The second gap of the optical superlattice 8 cos 4x − 6 cos 6x

An atom on the infinite line has H = −d²/dx² + V with V = 8 cos 4x − 6 cos 6x, of period π, in recoil units. Bound the gap between bands 2 and 3.

Bounds are rounded outwards (lower ones down, upper ones up). Percentages, and bounds on the gap for this V, come from the printed numbers.

V is even, so by Floquet theory gap n lies between the levels aₙ and bₙ that grow out of cos nx and sin nx. Here they are a₂ and b₂, of period π. Subdividing the period proves V ≥ v = −11.4, against −14 from the amplitudes alone.

a₂ is the second level among 1, cos 2x, cos 4x, …, where
V × 1 = 8 cos 4x − 6 cos 6x
V cos 2x = 4 cos 2x − 3 cos 4x + 4 cos 6x − 3 cos 8x
V cos 4x = 4 − 3 cos 2x + 4 cos 8x − 3 cos 10x
Twice the mean of f(H − E)g, for f and g up to cos 4x, is the matrix

  [−2E, 0, 8]
  [0, 8 − E, −3]
  [8, −3, 16 − E]

At E = 7.32 its pivots in Gaussian elimination (exact in sign) are −14.6, 0.680 and −0.184. As two are negative, min–max gives a₂ < 7.32. On the omitted waves H − E ≥ q² + v − E, where q ≥ 6 is the wave number. So the Schur complement is at least the matrix minus Σ uuᵀ/(q² + v − E), with u each wave's column of couplings. For the lower bound take E = 6.7:

omitted | u | denominator
cos 6x | (−6, 4, 0) | 36 − 11.4 − 6.7 = 17.9
cos 8x | (0, −3, 4) | 64 − 11.4 − 6.7 = 45.9
cos 10x | (0, 0, −3) | 100 − 11.4 − 6.7 = 81.9

The entries that change are
(1, 1): −13.4 − 36/17.9 ≈ −15.41117
(1, 2): 0 + 24/17.9 ≈ 1.34078
(2, 2): 1.3 − 16/17.9 − 9/45.9 ≈ 0.21007
(2, 3): −3 + 12/45.9 ≈ −2.73856
(3, 3): 9.3 − 16/45.9 − 9/81.9 ≈ 8.84153

The pivots become −15.4, 0.327 and 0.225. As only one is negative, a₂ ≥ 6.7.

b₂ is the lowest level among sin 2x, sin 4x, sin 6x, …, where
V sin 2x = −4 sin 2x + 3 sin 4x + 4 sin 6x − 3 sin 8x
V sin 4x = 3 sin 2x + 4 sin 8x − 3 sin 10x
V sin 6x = 4 sin 2x + 4 sin 10x − 3 sin 12x
Up to sin 6x the matrix is

  [−E, 3, 4]
  [3, 16 − E, 0]
  [4, 0, 36 − E]

At E = −0.96 its pivots are 0.960, 7.59 and −0.307. As one is negative, b₂ < −0.96. For the lower bound take E = −1.22:

omitted | u | denominator
sin 8x | (−3, 4, 0) | 64 − 11.4 + 1.22 = 53.82
sin 10x | (0, −3, 4) | 100 − 11.4 + 1.22 = 89.82
sin 12x | (0, 0, −3) | 144 − 11.4 + 1.22 = 133.82

The entries that change are
(1, 1): 1.22 − 9/53.82 ≈ 1.05278
(1, 2): 3 + 12/53.82 ≈ 3.22297
(2, 2): 17.22 − 16/53.82 − 9/89.82 ≈ 16.82251
(2, 3): 0 + 12/89.82 ≈ 0.13360
(3, 3): 37.22 − 16/89.82 − 9/133.82 ≈ 36.97461

The pivots become 1.05, 6.96 and 0.686. As none is negative, b₂ ≥ −1.22.

So 7.66 ≤ a₂ − b₂ ≤ 8.54. With other numbers of waves in each sector:

waves | b₂ | a₂ | uncertainty/gap | time
2 | [−1.40, −0.54] | [4.5, 8.1] | 55% | 2 ms
3 | [−1.22, −0.96] | [6.70, 7.32] | 11% | 2 ms
4 | [−1.1703, −1.1677] | [6.88, 7.00] | 1.5% | 2 ms
5 | [−1.1703, −1.1678] | [6.901, 6.914] | 0.19% | 2 ms
6 | [−1.17008, −1.16990] | [6.9027, 6.9046] | 0.026% | 3 ms
7 | [−1.1700623, −1.1700610] | [6.902934, 6.902975] | 0.00052% | 2 ms

The gap therefore lies in [8.0729950, 8.0730373].

Perturbatively, a₂ − b₂ is about twice the amplitude for scattering from wave number −2 to 2. Keeping only forward steps:
−2 → 2: 4
Twice that is about 8.00, which is 0.991 times the true value.

Changing one amplitude:

amplitude of cos 6x | a₂ − b₂
6 | [8.07, 8.08]
0 | [7.87, 7.88]
−3 | [7.92, 7.93]
−6 | [8.07, 8.08]
−12 | [8.51, 8.52]
−18 | [8.98, 8.99]